An acceptor in a spherical valence band without spin–orbit coupling under uniaxial strain

The Luttinger parameters are γ₁ = 1 and γ₂ = γ₃ = −0.2. With spin-1 matrices J, in effective atomic units, H = 0.1p² + 0.6(p·J)² + 0.05J_z² − 1/r. Enclose E, the lowest level with F_z = L_z + J_z = 1 and odd parity, in the 3D continuum.

Bounds are rounded outwards (lower ones down, upper ones up), and each ε up to which W ≥ 0 is proved is rounded down. Gaps and percentages come from the printed numbers.

The bands' inverse masses are 1.4 and 0.2. At p = 0 the states J_z = 1, 0, −1 have energies 0.05, 0 and 0.05, so the lowest edge is E₀ = 0. The kinetic energy is ½p·Gp for a 9×9 matrix G, whose symmetric choice has eigenvalues −1, 0.8 (×5) and 2 (×3). The momenta commute, so 0.6iε_abc J_c can be added to G_ab for free, which makes them 0.2 (×6) and 2.6 (×3).

The kinetic energy is at least 0.1p², and the sector's lowest Coulomb level has n = 2, so E ≥ −1/(2·0.2·2²) ≥ −0.6250. From above, the trial function r e^(−λr) with nℓ, m, spin = 2p, 1, 0 has ⟨H⟩ = 0.58λ² − 0.5λ, and λ = 0.43 gives E ≤ −0.1077.

To prove E ≥ ε, show that H − ε has no negative eigenvalue. For a share t of the kinetic energy, write H − ε = [t(p² + λ²)/2 − 1/r] + W. The bracket is diagonal in the Sturmians, which are Coulomb functions with the common exponent λ and ⟨1/r⟩ = 1. Its entries are tλn − 1, with n = radial nodes + ℓ + 1, so only the first few are negative. W is a sum of squares ‖Xψ‖². Projecting each Xψ on a few Sturmians can only lower it, and leaves a finite matrix (Bazley–Fox).

Take t = 0.19, λ = 1.95 and ε = −0.3613, so that W = ½p·(G − 0.19)p + diag(0.0500625, 0.0000625, 0.0500625). Drop the last term, which is positive. Let c₁ to c₉ be ψ's coefficients on (nℓ, m, spin) = (2p, 1, 0), (2p, 0, 1), (3p, 1, 0), (3p, 0, 1), (4p, 1, 0), (4p, 0, 1), (4f, 2, −1), (4f, 1, 0), (4f, 0, 1). The bracket is nonnegative on all others, and on these it gives
  −0.259c₁² − 0.259c₂² + 0.1115c₃² + 0.1115c₄² + 0.482c₅² + 0.482c₆² + 0.482c₇² + 0.482c₈² + 0.482c₉².
Projected on n ≤ 3, the term in p·(G − t)p adds
  1.707(c₁ − 0.3046c₂ + 0.2303c₃ − 0.2284c₄ − 0.1706c₅ − 0.04816c₆ − 0.3956c₇ + 0.3539c₈ − 0.2167c₉)²
  + 1.549(c₂ − 0.1745c₃ + 0.1772c₄ − 0.1103c₅ − 0.2042c₆ − (45√3/137)c₇ + 0.5089c₈ − 0.3116c₉)²
  + 1.042(c₃ − 0.9907c₄ + (√10/5)c₅ − 0.6265c₆ + 0.001774c₇ − 0.001587c₈ + 9.719e-4 c₉)²
  + 0.01939(c₄ + (√10/5)c₆ + (8√3/73)c₇ − 0.1698c₈ + 0.1040c₉)²
  + 0.5899(c₅ − (120/121)c₆)²
  + 0.009710(c₆)²
  + 1.000(c₇ + 0.4263c₈ − 1.062c₉)²
  + 0.03635(c₈ − 0.8259c₉)²
  + 0.03510(c₉)².
The sum has the diagonal 1.45, 1.45, 1.29, 1.29, 1.56, 1.56, 2.25, 1.32, 1.90. Eliminating c₉ down to c₁ gives the pivots 1.90, 0.927, 1.71, 1.51, 0.859, 0.985, 0.227, 0.770, 0.030. With no negative pivots, E ≥ −0.3613.

Now every square is projected on n ≤ N + 1 and ℓ ≤ max ℓ + 1. The upper bound is Rayleigh–Ritz's on n ≤ N, with its own λ, and both are checked in interval arithmetic.
N | max ℓ | functions | λ | t | lower | upper | gap/binding | seconds, given λ
2 | 1 | 2 | 1.9 | 0.19 | −0.343 | −0.11 | 0.75 | 0.03
3 | 2 | 4 | 1.8 | 0.198 | −0.324 | −0.12 | 0.66 | 0.04
4 | 3 | 9 | 1.8 | 0.192 | −0.3126 | −0.3052 | 0.024 | 0.04
6 | 5 | 22 | 1.8 | 0.19 | −0.31063 | −0.30951 | 0.0036 | 0.04
8 | 6 | 38 | 1.8 | 0.19 | −0.31028 | −0.310015 | 8.5e-4 | 0.04
11 | 7 | 74 | 1.8 | 0.19 | −0.310156 | −0.310091 | 2.1e-4 | 0.06
15 | 8 | 118 | 1.8 | 0.19 | −0.310124 | −0.3101115 | 4.0e-5 | 0.08
21 | 9 | 220 | 1.8 | 0.19 | −0.3101156 | −0.31011319 | 7.8e-6 | 0.1
29 | 11 | 386 | 1.8 | 0.19 | −0.31011384 | −0.31011331 | 1.7e-6 | 0.3
41 | 14 | 674 | 1.8 | 0.19 | −0.310113435 | −0.310113337 | 3.2e-7 | 1
The binding energy obeys 0.310113337 ≤ −E ≤ 0.310113435, and relative gaps use its lower end. The earlier lower bounds fall short of the best upper one by 102% (heaviest mass) and 17% (the worked projection).

Keeping only the lowest angular momenta, at N = 15 and the same λ, with t searched afresh:
max ℓ | its weight in ψ at N = 41 (uncertified) | lower | upper
1 | 0.57720 | −0.325 | −0.11
3 | 0.42228 | −0.310145 | −0.30987
5 | 5.2e-4 | −0.310124 | −0.3101113

At N = 15 and λ = 1.8, a small t leaves more Sturmians with tλn < 1, and a large t makes W ≥ 0 fail sooner:
t | 1/(tλ) | W ≥ 0 is proved up to ε = | lower
0.02 | 27.8 | −0.0324 | none found
0.05 | 11.1 | −0.0810 | −0.310188
0.1 | 5.56 | −0.1620 | −0.310154
0.19 | 2.92 | −0.3078 | −0.310124

The best Ritz function's moments (uncertified), with the first trial's in brackets, are ⟨1/r⟩ ≈ 0.671 (0.215), ⟨r⟩ ≈ 1.95 (5.81), ⟨p²⟩ ≈ 3.03 (0.185), ⟨J_z⟩ ≈ 0.131 (0) and ⟨J_z²⟩ ≈ 0.509 (0).

Other levels, bounded the same way:
sector | level | lower | upper | level − E ≥ | ≤
F_z = 1, even | 1 | −0.96758 | −0.96744 | −0.65747 | −0.65732
F_z = 0, even | 1 | −1.00245 | −1.00231 | −0.69234 | −0.69219
F_z = 0, odd | 1 | −0.59278 | −0.59276 | −0.28267 | −0.28264

The sector's lowest level of H + gJ_z² is concave in g, and its slope is the mean ⟨J_z²⟩. So the chords between lower bounds at ±g and E ≤ −0.310113337 enclose that mean.
g | lower at g | lower at −g | mean ≥ | ≤
0.01 | −0.305063003 | −0.315248141 | 0.5050 | 0.5135
0.002 | −0.309096588 | −0.311133653 | 0.5083 | 0.5102
0.0002 | −0.310011599 | −0.310215305 | 0.5086 | 0.5099